Symmetry sectors of spinless fermions on a graph of five sites and seven bonds

The bonds ⟨ij⟩ are 1–2, 1–3, 1–4, 2–5, 3–4, 3–5, 4–5. N fermions have H = Σ [V nᵢnⱼ − t(cᵢ†cⱼ + cⱼ†cᵢ)]. Enclose the lowest eigenvalue E₀, and find its symmetry, for
  (a) N = 3; t = −1; V = 1
  (b) N = 3; t = −1; V = −4
  (c) N = 3; t = 1; V = 1 on 3–4, 2 on 1–2, 2–5 and 4 elsewhere
  (d) N = 3; t = 1 on 3–4 and 3 elsewhere; V = 6

Bounds are rounded outwards (lower ones down, upper ones up), and the distance from E₀ to the levels of any other sector is rounded down.

(a) Label each site by its occupation, and order the creation operators by site. A symmetry relabels them, and reordering gives a sign. Split the 10 states by their signs under the site swap (1 5)(3 4) and the site swap (1 5). In a sector, the amplitudes of a few configurations fix the rest, and each row below gives Hψ at one of them.

Sector (+ +), on 11100: one level, 3.

Sector (+ −), on 11100, 10110, 10101: [[1, 0, −1], [0, 3, 2], [−2, 2, 1]]. Its characteristic polynomial is x³ − 5x² + x + 7 = (x + 1)(x² − 6x + 7). The factor x² − 6x + 7 first vanishes at 3 − √2 ≈ 1.59. The lowest root is −1.

Sector (− +), on 11100, 10110, 01110: [[1, 0, 1], [0, 3, 1], [4, 2, 1]]. Its polynomial is x³ − 5x² + x + 11. At x = −1.25 − u, it is −(u³ + 8.75u² + 18.1875u + 0.0156…), which has no zero for u ≥ 0, and at x = −1.24 it has the other sign, about 0.17. So the lowest root lies between −1.25 and −1.24.

Sector (− −), on 11100, 11001, 10101: [[3, 1, −1], [4, 2, 0], [−2, 0, 3]]. Its polynomial is x³ − 8x² + 15x − 2. At x = 0.1 − u, it is −(u³ + 7.7u² + 13.43u + 0.579), and at x = 0.2 it is 0.688. So the lowest root lies between 0.1 and 0.2.

So −1.25 ≤ E₀ ≤ −1.24, in sector (− +). Every level of the other sectors is at least 0.24 higher. A bound from the fully symmetric sector alone would have been false.

(b) Split the 10 states by their signs under the site swap (1 5)(3 4) and the site swap (1 5).

Sector (+ +), on 11100: one level, −7.

Sector (+ −), on 11100, 10110, 10101: [[−9, 0, −1], [0, −12, 2], [−2, 2, −9]]. Its polynomial is x³ + 30x² + 291x + 912. At x = −13.11 − u, it is −(u³ + 9.33u² + 20.0163u + 0.0902…), and at x = −13.1 it is 0.109. So the lowest root lies between −13.11 and −13.1.

Sector (− +), on 11100, 10110, 01110: [[−9, 0, 1], [0, −12, 1], [4, 2, −4]]. Each diagonal entry, less the sizes of the rest of its row, gives the start of a Gershgorin disc: −10, −13, −10. So no level is below −13.

Sector (− −), on 11100, 11001, 10101: [[−7, 1, −1], [4, −8, 0], [−2, 0, −7]]. Gershgorin's discs start at −9, −12, −9. So no level is below −12.

So −13.11 ≤ E₀ ≤ −13.1, in sector (+ −). Every level of the other sectors is at least 0.10 higher. A bound from the fully symmetric sector alone would have been false.

(c) Split the 10 states by their signs under the site swap (1 5)(3 4) and the site swap (1 5).

Sector (+ +), on 11100: one level, 5.

Sector (+ −), on 11100, 10110, 10101: [[7, 0, 1], [0, 9, −2], [2, −2, 9]]. Gershgorin's discs start at 6, 7, 5. So no level is below 5.

Sector (− +), on 11100, 10110, 01110: [[7, 0, −1], [0, 9, −1], [−4, −2, 1]]. Its polynomial is x³ − 17x² + 73x − 13. At x = 0.18 − u, it is −(u³ + 16.46u² + 66.9772u + 0.404…), and at x = 0.19 it is about 0.26. So the lowest root lies between 0.18 and 0.19.

Sector (− −), on 11100, 11001, 10101: [[5, −1, 1], [−4, 4, 0], [2, 0, 7]]. Its polynomial is x³ − 16x² + 77x − 104 = (x − 8)(x² − 8x + 13). The lowest root is 4 − √3 ≈ 2.2679.

So 0.18 ≤ E₀ ≤ 0.19, in sector (− +). Every level of the other sectors is at least 2.07 higher. A bound from the fully symmetric sector alone would have been false.

(d) Split the 10 states by their signs under the site swap (1 5)(3 4) and the site swap (1 5).

Sector (+ +), on 11100: one level, 11.

Sector (+ −), on 11100, 10110, 10101: [[13, 0, 3], [0, 18, −6], [6, −6, 13]]. Its polynomial is x³ − 44x² + 583x − 2250. At x = 6.8 − u, it is −(u³ + 23.6u² + 123.32u + 5.728), and at x = 6.9 it is 6.369. So the lowest root lies between 6.8 and 6.9.

Sector (− +), on 11100, 10110, 01110: [[13, 0, −3], [0, 18, −3], [−12, −6, 6]]. Its polynomial is x³ − 37x² + 366x − 522. At x = 1.7 − u, it is −(u³ + 31.9u² + 248.87u + 1.817), and at x = 1.71 it is about 0.67. So the lowest root lies between 1.7 and 1.71.

Sector (− −), on 11100, 11001, 10101: [[11, −3, 3], [−12, 12, 0], [6, 0, 11]]. Its polynomial is x³ − 34x² + 331x − 840. At x = 3.9 − u, it is −(u³ + 22.3u² + 111.43u + 6.921), and at x = 4 it is 4. So the lowest root lies between 3.9 and 4.

So 1.7 ≤ E₀ ≤ 1.71, in sector (− +). Every level of the other sectors is at least 2.19 higher. A bound from the fully symmetric sector alone would have been false.